A particle in a polyiamond of 34 triangles

·· ·· ·· ·· ▲A ·· ▲B ·· ▲C ··
·· ▲D ▼E ▲F ▼G ▲H ▼I ▲J ▼K ▲L
▲M ▼N ▲O ▼P ▲Q ▼R ▲S ▼T ▲U ··
▼V ▲W ▼X ▲Y ▼Z ▲a ▼b ·· ▼c ··
·· ▼d ▲e ▼f ▲g ▼h ·· ·· ·· ··

These equilateral triangles of side 1 are joined along their common edges. Bound the lowest eigenvalue λ₁ of the continuum −∇² with hard walls. How much must be known about the higher levels?

Bounds are rounded outwards (lower ones down, upper ones up), and the tabulated levels μ are rounded down and Ritz values up. Gaps come from the printed bounds.

The area is 17√3/2, so Faber–Krahn gives λ₁ ≥ 1.234. Along the three lattice directions, chord lengths ℓ are at most (5, 5, 4) in Q; (5, 4, 4) in F, O, P, Y, Z and a; (4, 4, 4) in X. Each chord costs at least π²/ℓ², |∇ψ|² is 2/3 of the three squared derivatives' sum, and no triangle, listed or not, has a smaller Σ1/ℓ² than the first, so λ₁ ≥ (2π²/3)(1/25 + 1/25 + 1/16) ≥ 0.9376.

Crouzeix–Raviart functions are linear on each triangle and match only at edge midpoints. Their lowest level μ obeys μu = 16u − 4s, where s sums u over the other edges of an edge's two triangles. By Collatz–Wielandt, the largest s/u for any positive u on the 41 inner edges bounds μ from below:

edge | u | s | s/u ≤
AG | 31 | 53 + 57 = 110 | 3.549
BI | 26 | 53 + 40 = 93 | 3.577
CK | 11 | 28 + 11 = 39 | 3.546
DE | 18 | 27 + 38 = 65 | 3.612
DN | 27 | 18 + 26 + 53 = 97 | 3.593
EF | 38 | 18 + 53 + 68 = 139 | 3.658
FG | 53 | 31 + 38 + 68 + 57 = 194 | 3.661
FP | 68 | 38 + 53 + 74 + 84 = 249 | 3.662
GH | 57 | 31 + 53 + 53 + 71 = 208 | 3.650
HI | 53 | 26 + 57 + 71 + 40 = 194 | 3.661
HR | 71 | 57 + 53 + 83 + 67 = 260 | 3.662
IJ | 40 | 26 + 53 + 28 + 39 = 146 | 3.650
JK | 28 | 11 + 40 + 39 + 11 = 101 | 3.608
JT | 39 | 40 + 28 + 48 + 26 = 142 | 3.642
KL | 11 | 11 + 28 = 39 | 3.546
MN | 26 | 27 + 14 + 53 = 94 | 3.616
MV | 14 | 26 + 24 = 50 | 3.572
NO | 53 | 27 + 26 + 74 + 66 = 193 | 3.642
OP | 74 | 68 + 53 + 66 + 84 = 271 | 3.663
OX | 66 | 53 + 74 + 49 + 65 = 241 | 3.652
PQ | 84 | 68 + 74 + 83 + 82 = 307 | 3.655
QR | 83 | 71 + 84 + 82 + 67 = 304 | 3.663
QZ | 82 | 84 + 83 + 71 + 61 = 299 | 3.647
RS | 67 | 71 + 83 + 48 + 42 = 244 | 3.642
ST | 48 | 39 + 67 + 42 + 26 = 174 | 3.625
Sb | 42 | 67 + 48 + 37 = 152 | 3.620
TU | 26 | 39 + 48 + 8 = 95 | 3.654
Uc | 8 | 26 | 3.250
VW | 24 | 14 + 49 + 24 = 87 | 3.625
WX | 49 | 66 + 24 + 24 + 65 = 179 | 3.654
Wd | 24 | 24 + 49 + 14 = 87 | 3.625
XY | 65 | 66 + 49 + 71 + 52 = 238 | 3.662
YZ | 71 | 82 + 65 + 52 + 61 = 260 | 3.662
Yf | 52 | 65 + 71 + 26 + 26 = 188 | 3.616
Za | 61 | 82 + 71 + 37 + 32 = 222 | 3.640
ab | 37 | 42 + 61 + 32 = 135 | 3.649
ah | 32 | 61 + 37 + 16 = 114 | 3.563
de | 14 | 24 + 26 = 50 | 3.572
ef | 26 | 52 + 14 + 26 = 92 | 3.539
fg | 26 | 52 + 26 + 16 = 94 | 3.616
gh | 16 | 32 + 26 = 58 | 3.625

So μ ≥ 16 − 4×304/83 = 112/83, from QR. Liu's bound 1/λ₁ ≤ 1/μ + (0.1893h)² allows for what such functions miss on triangles of side h. With h = 1 it gives λ₁ ≥ 1.287. From above, take a continuous piecewise linear ψ with these values on the lattice with h = 1/2, where dots lie on the wall:

                     ·       ·       ·
                   ·   ·   ·   ·   ·   ·
         ·   ·   ·   3   ·   2   ·   0   ·
       ·   5   8   9   9   7   4   2   0   ·
     ·   7  12  15  15  13   9   4   ·   ·   ·
   ·   7  13  18  19  17  13   7   2   ·
 ·   4  11  17  20  19  15   8   ·   0   ·
   ·   6  13  17  18  15   8   ·   ·   ·
     ·   6  11  13  12   7   ·       ·
       ·   4   7   7   5   ·
         ·   ·   ·   ·   ·

With Σψ² = 5897 and Σψψ′ = 15943 over neighbouring pairs, λ₁ ≤ 32(17691 − 15943)/(17691 + 15943) ≤ 1.664. On finer meshes, the same two methods give:

h | edges | μ | lower | upper | gap/upper | time
1/2 | 184 | 1.5177 | 1.497 | 1.653 | 9.4% | 10 ms
1/4 | 776 | 1.5529 | 1.547 | 1.602 | 3.4% | 20 ms
1/8 | 3184 | 1.5659 | 1.564 | 1.585 | 1.3% | 60 ms
1/16 | 12896 | 1.57098 | 1.5706 | 1.5783 | 0.49% | 0.7 s (also bounding λ₂ to λ₅)

The finest mesh also proves λ₂ ≥ ρ = 3.34. For a normalized trial state u of energy Λ < ρ and a field σ with div σ = −Λu, let η² = ∫|σ − ∇u|². Lehmann–Goerisch gives 1/λ₁ ≤ 1/Λ + ρη²/(Λ²(ρ − Λ)).

degree | triangles | η² | lower | upper Λ | gap/upper | time
2 | 136 | 0.013 | 1.559 | 1.584 | 1.6% | 20 ms
4 | 136 | 0.00335 | 1.5701 | 1.57651 | 0.41% | 20 ms
2 | 252, graded | 0.0020 | 1.5724 | 1.5762 | 0.24% | 20 ms
4 | 368, graded | 1.6×10⁻⁵ | 1.574406 | 1.574437 | 0.0020% | 40 ms

Keep degree 4 without grading, whose lowest Ritz values are 1.5766, 3.370, 4.419 and 5.657. With n states, ρ must bound level n + 1 and exceed the n-th of these.

n | source of ρ | ρ | λ₁ ≥ | gap/1.5766
1 | two equal discs (Krahn–Szegő) | 2.46 | 1.5672 | 0.60%
1 | h = 1/2 | 3.02 | 1.5695 | 0.45%
1 | h = 1/4 | 3.23 | 1.5699 | 0.42%
1 | h = 1/16 | 3.34 | 1.5701 | 0.41%
2 | h = 1/16 | 4.40 | 1.5712 | 0.34%
4 | h = 1/16 | 7.29 | 1.5721 | 0.29%